Weighted clusters for the spin-1 bilinear-biquadratic model on an eight-coordinated hexagonal net, J = (1, 0.3, 0.8), b = 0.5

Spins 1 sit on an infinite eight-coordinated hexagonal net. Its 3D cell has six sites (A1 to A6), and A6(0,1,0) is A6 shifted by (0,1,0) cells. Each cell's 24 bonds form three symmetry classes:
class 1, J₁ = 1: A1–A5, A1–A6(0,1,0), A2–A4(−1,−1,0), A2–A6, A3–A4, A3–A5(1,0,1) (making chains)
class 2, J₂ = 0.3: A1–A4, A1–A4(0,0,−1), A2–A5, A2–A5(0,0,1), A3–A6, A3–A6(0,0,1) (making chains)
class 3, J₃ = 0.8: A1–A2, A1–A2(1,1,0), A1–A3(0,0,−1), A1–A3(0,1,−1), A2–A3, A2–A3(−1,0,0), A4–A5(0,0,1), A4–A5(1,1,1), A4–A6, A4–A6(0,1,0), A5–A6, A5–A6(−1,0,0) (making separate nets)
H = Σ J [Sᵢ·Sⱼ + b (Sᵢ·Sⱼ)²] counts each bond once, with b = 0.5 and ħ = 1. Bound the ground-state energy per site, e.

Bounds are rounded outwards (lower ones down, upper ones up). Unless stated otherwise, gaps and percentages come from the printed numbers.

Let c₁, c₂, c₃ be the means of ⟨S·S⟩ over each class and q₁, q₂, q₃ those of ⟨(S·S)²⟩ over each class. Then e = c₁ + 0.3 c₂ + 1.6 c₃ + 0.5 q₁ + 0.15 q₂ + 0.8 q₃. One bond has S·S = −2, −1, 1 at total spin 0, 1, 2, with levels 0, −0.5, 1.5 in class 1; 0, −0.15, 0.45 in class 2; 0, −0.4, 1.2 in class 3. Term by term, e ≥ −0.5 − 0.15 − 2 × 0.4 = −1.4500.

Any state bounds e from above. These repeat a unit along the given cell vectors, perhaps with commuting or disjoint gates on top, so that interval arithmetic can evaluate them on the infinite lattice.
optimized unit | repeated by | e ≤
18 unentangled spins | (2,1,0) (1,2,0) (0,0,1) | 0.6794
one 10-site and one 8-site cluster | (2,1,0) (1,2,0) (0,0,1) | 0.5648
one 10-site and one 8-site cluster joined by four 3-site and three 2-site gates | (2,1,0) (1,2,0) (0,0,1) | 0.5053

For Anderson's cluster bound, spread one cell's total couplings, 6 for c₁, 1.8 for c₂, 9.6 for c₃, 3 for q₁, 0.9 for q₂ and 4.8 for q₃, over the matching terms in a cluster, to make an operator W. Averaged over its symmetry copies, ⟨W⟩ = 6e in the ground state, so e ≥ λ/6 for its lowest eigenvalue λ. The weights can be tuned, and other terms added with weights that cancel over equivalent places, since neither changes that average. These are six of 50 clusters tried with tuned weights, each the best trade-off of bound and simplicity in its size range, except V, picked as a weaker contrast:
I, a class-2 bond with two of its twelve neighbours: A1, A4, A6(0,1,0), A2(1,1,0)
II, a triangle with two of its 16 neighbours: A1, A2, A5, A6, A4(0,0,−1)
III, a square with three of its 17 neighbours: A1, A2, A3, A4, A6, A5(0,0,1), A2(1,1,0)
IV, a square with four of its 16 neighbours: A1, A2, A6, A4, A3, A5, A6(0,1,0), A2(1,1,0)
V, a class-2 bond with six of its twelve neighbours: A1, A4, A6(0,1,0), A2(1,1,0), A3(0,1,−1), A5(1,1,1), A2, A6
VI, a square with six of its 16 neighbours: A1, A2, A6, A4, A3, A5, A3(0,0,−1), A5(0,0,1), A6(0,1,0), A2(1,1,0)

The table has certified lower bounds on e, with the number of free weights in brackets. The gap is from a row's best bound to the best trial state's energy, relative to 1.4280, that state's depth below the infinite-temperature energy 29/15.
cluster | sites | bonds by class | equal weights | tuned weights | added pair terms | added four-site terms | gap | seconds
I | 4 | 2+1+2 | −0.4696 | none free | none free | none free | 68% | <0.1
II | 5 | 2+2+3 | −0.4326 | −0.3069 (8) | none free | none free | 57% | 0.1
III | 7 | 3+3+5 | −0.3586 | −0.1718 (16) | −0.1572 (22) | −0.1520 (40) | 46% | 1
IV | 8 | 5+3+6 | −0.1423 | −0.1169 (10) | −0.0968 (12) | −0.0941 (15) | 42% | 1
V | 8 | 3+3+6 | −0.3665 | −0.1573 (8) | −0.0907 (10) | none free | 42% | 1
VI | 10 | 5+5+8 | −0.0855 | 0.0587 (14) | 0.1094 (22) | not run | 28% | 38
On VI, tuned weights close 24% of the gap from −0.0855 and added pair terms 8.6%.

Number the sites of IV from 1 to 8. Each row's terms share its weight evenly.
for | terms | equal weight | mean in a ground state of that W | tuned weight
c₁ | 1–6, 4–5 | 2.4 | −0.703 | 2.87
c₁ | 1–7, 4–8 | 2.4 | −0.734 | 1.9
c₁ | 2–3 | 1.2 | −0.590 | 1.23
c₂ | 1–4 | 0.6 | −0.163 | 0.62
c₂ | 2–6, 3–5 | 1.2 | −0.052 | 1.18
c₃ | 1–2, 3–4 | 3.2 | −0.967 | 3.57
c₃ | 1–8, 4–7 | 3.2 | −0.920 | 3.99
c₃ | 2–5, 3–6 | 3.2 | −1.046 | 2.04
q₁ | 1–6, 4–5 | 1.2 | 1.655 | 1.65
q₁ | 1–7, 4–8 | 1.2 | 1.520 | 0.77
q₁ | 2–3 | 0.6 | 1.541 | 0.58
q₂ | 1–4 | 0.3 | 1.170 | 0.87
q₂ | 2–6, 3–5 | 0.6 | 1.173 | 0.03
q₃ | 1–2, 3–4 | 1.6 | 1.409 | 0.99
q₃ | 1–8, 4–7 | 1.6 | 1.532 | 2.43
q₃ | 2–5, 3–6 | 1.6 | 1.470 | 1.38
Equal weights let c₃ be −1.046 on 2–5 but −0.920 on the equivalent 1–8. Tuning gives these two terms the weights 1.0 and 2.0, and both means become −0.954 in a mixture of the tuned W's lowest states. For total Sᶻ = 0, 1, 2, 3, 4, W's lowest levels are −0.7010, −0.7010, −0.7010, 0.2284, 2.3099, and no other sector goes below the least of them. With these rounded weights, interval Cholesky factorization proves W ≥ −0.7010, so e ≥ −0.1169.

That optimum still tells apart operators that the lattice makes equivalent. Added terms equalize the sets (a) and (b) in turn.
set | added terms | mean just before its turn | weight
(a) | S·S on 1–3, 2–4 | 0.570 | −0.88
(a) | S·S on 7–8 | 0.784 | 0.88
(b) | (S·S)² on 1–3, 2–4 | 1.164 | −0.42
(b) | (S·S)² on 7–8 | 1.234 | 0.42
The 16 earlier weights are now 2.49, 2.62, 0.89, 0.8, 1, 3.65, 3.96, 1.99, 1.49, 0.94, 0.57, 0.79, 0.11, 1.35, 2.04, 1.41. With this rounding, W ≥ −0.5806, so e ≥ −0.0968, a gain of 0.0201. With unrounded weights, the two steps bring 88% and 12% of the gain.

The best lower bound is the table's entry for VI with added pair terms, whose certificate isn't printed. So 0.1094 ≤ e ≤ 0.5053, which is 0.1741 to 0.5700 below the unentangled state's 0.6794.
uncertified mean | optimum of cluster VI | best trial state | difference × coefficient in e
c₁ | −0.6676 | −0.9151 | −0.2475
c₂ | −0.2661 | −0.0685 | 0.0593
c₃ | −0.7506 | −0.5179 | 0.3723
q₁ | 1.5029 | 1.7954 | 0.1463
q₂ | 1.2777 | 1.2260 | −0.0078
q₃ | 1.3935 | 1.4849 | 0.0731
The last column adds up to 0.3957, which differs from cluster VI's gap of 0.3959 owing to rounding.

Retuning cluster IV, without added terms, at other values of b gives these bounds, beside some of its uncertified means:
b | e ≥ | q₁ | q₂ | q₃
−0.1 | −3.0747 | 1.59 | 1.29 | 2.50
0.1 | −1.9647 | 1.77 | 1.15 | 1.87
0.3 | −0.9924 | 1.68 | 1.16 | 1.61
0.7 | 0.6735 | 1.36 | 1.22 | 1.25
0.9 | 1.3848 | 1.24 | 1.21 | 1.14
1.3 | 2.6796 | 1.13 | 1.14 | 1.04
Used as a trial state at another b, the original ground state has energy e + (q₁ + 0.3 q₂ + 1.6 q₃)(b − 0.5), which can't be below that row's bound. Since e ≤ 0.5053, b = −0.1 gives q₁ + 0.3 q₂ + 1.6 q₃ ≤ (−3.0747 − 0.5053)/(−0.6) ≤ 5.967.